Ising model on the centred square lattice, with J₁, J₂ and Y

The infinite centred square lattice consists of the integer points (x, y), of type A where x + y is even and B where it is odd, with metric R² = x² + y². Each site has a spin σ = ±1, and H = Σ J σᵢσⱼ + Σ Y σᵢσⱼσₖσₗ, counting each pair once, with couplings labelled by symmetry class. Y acts on every image of the 4-site cluster (0,0), (1,0), (2,0), (1,1) (2 per site).

class | R² | example | pairs per site
1 | 1 | (0,0) to (1,0), A–B | 2
2 | 2 | (0,0) to (1,1), A–A | 1

Bound the ground-state energy per site, E₀, for (J₁, J₂, Y) = (−3, 2, 1), (2, 2, −1), (−5, 1, 1) and (5, 1, −1).

With spatial averages C = ⟨σᵢσⱼ⟩ and U = ⟨σᵢσⱼσₖσₗ⟩, the energy per site is E = 2J₁C₁ + J₂C₂ + 2YU. An inequality that holds in every state of a small cluster can be averaged over all the cluster's symmetry images. That makes it a linear constraint on these moments in any configuration, periodic or not. Below, a, b, c, … are the values on a cluster's sites, in order, and brackets give the classes of their pairs. Each step adds a constraint that the last optimum violates, and minimizes E again. The steps were picked from a wider search, with the final certificate known.

For (−3, 2, 1), E = −6C₁ + 2C₂ + 2U. Term by term, E ≥ −10 at the moments (C₁, C₂, U) = (1, −1, −1).
On the right triangle a (0,0), b (1,0), c (1,1) [ab, bc in class 1; ac in 2], ⟨(a−b+c)²⟩ = 3 − 4C₁ + 2C₂ ≥ 1, as the sum is odd, so L₁ = 1 − 2C₁ + C₂ ≥ 0. It was −2 at the last optimum; now linear programming gives E ≥ −6 at (1, 1, −1).
On the 4-site cluster a (0,0), b (1,0), c (2,0), d (1,1), add these lines, whose means follow the arrows:
  −(ab + bc) → −2C₁
  −(ad + cd) → −2C₂
  2abcd → 2U
Over 2⁴ states the least sum is −2, so L₂ = 1 − C₁ − C₂ + U ≥ 0. It was −2; now E ≥ −14/3 at (1/3, −1/3, −1).
On the centred square a (1,−1), b (0,0), c (1,0), d (2,0), e (1,1), add:
  ab + ad + be + de → 4C₂
  2(abcd + abce + acde + bcde) → 8U
Over 2⁵ states the least sum is −4, so L₃ = 1 + C₂ + 2U ≥ 0. It was −4/3; now E ≥ −4 at (1/2, 0, −1/2).
The certificate is E + 4 = (5/2)L₁ + L₂ + (1/2)L₃, in which no term is negative. From above, a search of periodic cells suggests σ = +1 only at (0,0), with periods (2,2), (2,−2) (8-site 2×2 cell). Per cell 4 of 16 and 4 of 8 pairs are antiparallel, which matches the optimum, so E₀ = −4.
Relative to the ordering energy (a uniformly random configuration’s energy minus this one’s), 4, the gap went 150%, 50%, 17%, 0, and dropping one constraint reopens it to 100% (L₁), 50% (L₂) or 17% (L₃). The simpler choice of σ = +1 everywhere has moments (1, 1, 1), so the certificate's nonzero term is L₃ = 4, and it lies (1/2)·4 = 2 above the lower bound.

For (2, 2, −1), E = 4C₁ + 2C₂ − 2U. With L₁ to L₃, E ≥ −8 at (−1, −1, 1).
On the sites of L₁, (a+b+c)² ≥ 1 gives L₄ = 1 + 2C₁ + C₂ ≥ 0. It was −2; now E ≥ −4 at (−1, 1, 1).
On the sites of L₂, add:
  ab + bc → 2C₁
  −(ad + cd) → −2C₂
  −2abcd → −2U
Over 2⁴ states the least sum is −2, so L₅ = 1 + C₁ − C₂ − U ≥ 0. It was −2, but (−1/3, −1/3, 1) still reaches −4.
On the sites of L₃, add:
  ab + ad + be + de → 4C₂
  −2(abcd + abce + acde + bcde) → −8U
Over 2⁵ states the least sum is −4, so L₆ = 1 + C₂ − 2U ≥ 0. It was −4/3; now E ≥ −3 at (−1/2, 0, 1/2).
The certificate is E + 3 = (7/4)L₄ + (1/2)L₅ + (3/4)L₆. Take σ = +1 only at (0,0), (1,1), (1,3), with periods (2,2), (2,−2) (8-site 2×2 cell). Per cell 12 of 16 and 4 of 8 pairs are antiparallel, which matches the optimum, so E₀ = −3.
Relative to the ordering energy, 3, the gap went 167%, 33%, 33%, 0, and dropping one constraint reopens it to 100% (L₄), 33% (L₅) or 33% (L₆). For general couplings the multipliers are (3J₁ + J₂ + Y)/4 on L₄, (J₁ − J₂ − Y)/2 on L₅ and (J₂ − J₁ − 3Y)/4 on L₆. Varying J₂ alone, the proof holds for −1 ≤ J₂ ≤ 3. Below −1 the structure is beaten by σ = −1 on type A and σ = +1 on type B, with moments (−1, 1, −1).

For (−5, 1, 1), E = −10C₁ + C₂ + 2U. With L₁ to L₆, E ≥ −7 at (1, 1, 1).
The certificate is E + 7 = 3L₁ + 2L₂ + 2(1 − C₁). Take σ = +1 everywhere. Per cell 0 of 4 and 0 of 2 pairs are antiparallel, which matches the optimum, so E₀ = −7.
Relative to the ordering energy, 7, dropping one constraint reopens the gap to 57% (L₁) or 57% (L₂). As C₂ = 1 + L₁ − 2(1 − C₁), and C₂ ≤ 1 always, any configuration within ε of E₀ has 1 − ε ≤ C₂ ≤ 1.

For (5, 1, −1), E = 10C₁ + C₂ − 2U. With L₁ to L₆, E ≥ −7 at (−1, 1, −1).
The certificate is E + 7 = 3L₄ + 2L₅ + 2(1 + C₁). Take σ = −1 on type A and σ = +1 on type B. Per cell 4 of 4 and 0 of 2 pairs are antiparallel, which matches the optimum, so E₀ = −7.
Relative to the ordering energy, 7, dropping one constraint reopens the gap to 57% (L₄) or 57% (L₅). For general couplings the multipliers are J₂ − 2Y on L₄, −2Y on L₅ and 2J₁ − 2J₂ + 6Y on (1 + C₁). Varying J₂ alone, the proof holds for −2 ≤ J₂ ≤ 2. Above 2 the structure is beaten by σ = +1 only at (0,0), (1,1), (1,3), with periods (2,2), (2,−2) (8-site 2×2 cell), with moments (−1/2, 0, 1/2).

The searches whose results were kept took 0.7 s.